Eight impenetrable particles of unequal masses

Point particles of masses 3, 2, 4, 1, 1, 4, 6 and 4 keep that order in a hard box of length 1. H = −Σ(1/mᵢ)∂ᵢ², and ψ vanishes at every contact, so this is a billiard in an 8-simplex. Bound its ground energy E, in units of π².

Bounds are rounded outwards (lower ones down, upper ones up). Percentages come from the printed bounds.

Equal masses m are free fermions with E = 204/m, and adding mass lowers E, so 34 ≤ E ≤ 204.

Let s₀, …, s₈ be the gaps. Their product φ is positive, and its local energy Hφ/φ, whose minimum is a lower bound (Barta), is 2/(3s₀s₁) + 1/(s₁s₂) + 1/(2s₂s₃) + 2/(s₃s₄) + 2/(s₄s₅) + 1/(2s₅s₆) + 1/(3s₆s₇) + 1/(2s₇s₈). Apply AM–GM with the weights (6, 6, 3, 8, 8, 4, 3, 6)/44. The resulting monomial is least at s = (6, 12, 9, 11, 16, 12, 7, 9, 6)/88, so π²E ≥ 8×44³/(6¹²·7⁷·8¹⁶·9¹⁸·11¹¹·12³³·16²⁰·18⁹·24⁶)^(1/44), or E ≥ 51.48.

Dropping the kinetic energy of every (k + 1)-th particle turns it into a wall that may stand anywhere. A block between walls costs e/length², and by Hölder the blocks together cost at least (Σ∛e)³. Unequal blocks are triangles and tetrahedra, certified by finite elements. Their e and all cube roots are rounded down.

k | frozen particles | blocks' masses and e | cost
1 | 1, 3, 5, 7 | (2) 1/2; (1) 1; (4) 1/4; (4) 1/4 | (0.793 + 1 + 0.629 + 0.629)³ ≥ 28.40
1 | 2, 4, 6, 8 | (3) 1/3; (4) 1/4; (1) 1; (6) 1/6 | (0.693 + 0.629 + 1 + 0.550)³ ≥ 23.68
2 | 1, 4, 7 | (2, 4) 1.821; (1, 4) 2.812; (4) 1/4 | (1.221 + 1.411 + 0.629)³ ≥ 34.67
2 | 2, 5, 8 | (3) 1/3; (4, 1) 2.812; (4, 6) 1.031 | (0.693 + 1.411 + 1.010)³ ≥ 30.19
2 | 3, 6 | (3, 2) 2.062; (1, 1) 5; (6, 4) 1.031 | (1.272 + 1.709 + 1.010)³ ≥ 63.56
3 | 1, 5 | (2, 4, 1) 7.895; (4, 6, 4) 3.132 | (1.991 + 1.463)³ ≥ 41.20
3 | 2, 6 | (3) 1/3; (4, 1, 1) 9.474; (6, 4) 1.031 | (0.693 + 2.115 + 1.010)³ ≥ 55.65
3 | 3, 7 | (3, 2) 2.062; (1, 1, 4) 9.474; (4) 1/4 | (1.272 + 2.115 + 0.629)³ ≥ 64.77
3 | 4, 8 | (3, 2, 4) 4.873; (1, 4, 6) 5.678 | (1.695 + 1.784)³ ≥ 42.10

Each particle moves in k of its k + 1 rows, so E ≥ 28.40 + 23.68 ≥ 52.08, E ≥ (34.67 + 30.19 + 63.56)/2 ≥ 64.21 and E ≥ (41.20 + 55.65 + 64.77 + 42.10)/3 ≥ 67.90. From above, try Πsᵃ, with a power a for each gap.

gap | adjacent Σ1/m | a | Σ(1/m)/(2a − 1) | mean s
s₀ | 1/3 | 5/4 | 2/9 | 3.5/35.5 = 0.099
s₁ | 1/3 + 1/2 = 5/6 | 3/2 | 5/12 | 4/35.5 = 0.113
s₂ | 1/2 + 1/4 = 3/4 | 3/2 | 3/8 | 4/35.5 = 0.113
s₃ | 1/4 + 1 = 5/4 | 7/4 | 1/2 | 4.5/35.5 = 0.127
s₄ | 1 + 1 = 2 | 2 | 2/3 | 5/35.5 = 0.141
s₅ | 1 + 1/4 = 5/4 | 7/4 | 1/2 | 4.5/35.5 = 0.127
s₆ | 1/4 + 1/6 = 5/12 | 5/4 | 5/18 | 3.5/35.5 = 0.099
s₇ | 1/6 + 1/4 = 5/12 | 5/4 | 5/18 | 3.5/35.5 = 0.099
s₈ | 1/4 | 1 | 1/4 | 3/35.5 = 0.085

With Σ(2a + 1) = 35.5 and the fourth column's sum, Dirichlet's integral gives π²E ≤ 34.5×33.5×(251/72)/4. A polynomial factor improves on it:

degree | terms | E ≤ | excess over 67.90 | time
0 | 1 | 102.1 | 50% | 4 ms
1 | 9 | 99.80 | 47% | 4 ms
2 | 45 | 92.96 | 37% | 7 ms
3 | 165 | 90.20 | 33% | 30 ms

So 67.90 ≤ E ≤ 90.20, where the lower bound is that of k = 3. The last trial state has the mean gaps (0.086, 0.115, 0.112, 0.134, 0.156, 0.134, 0.093, 0.092, 0.078).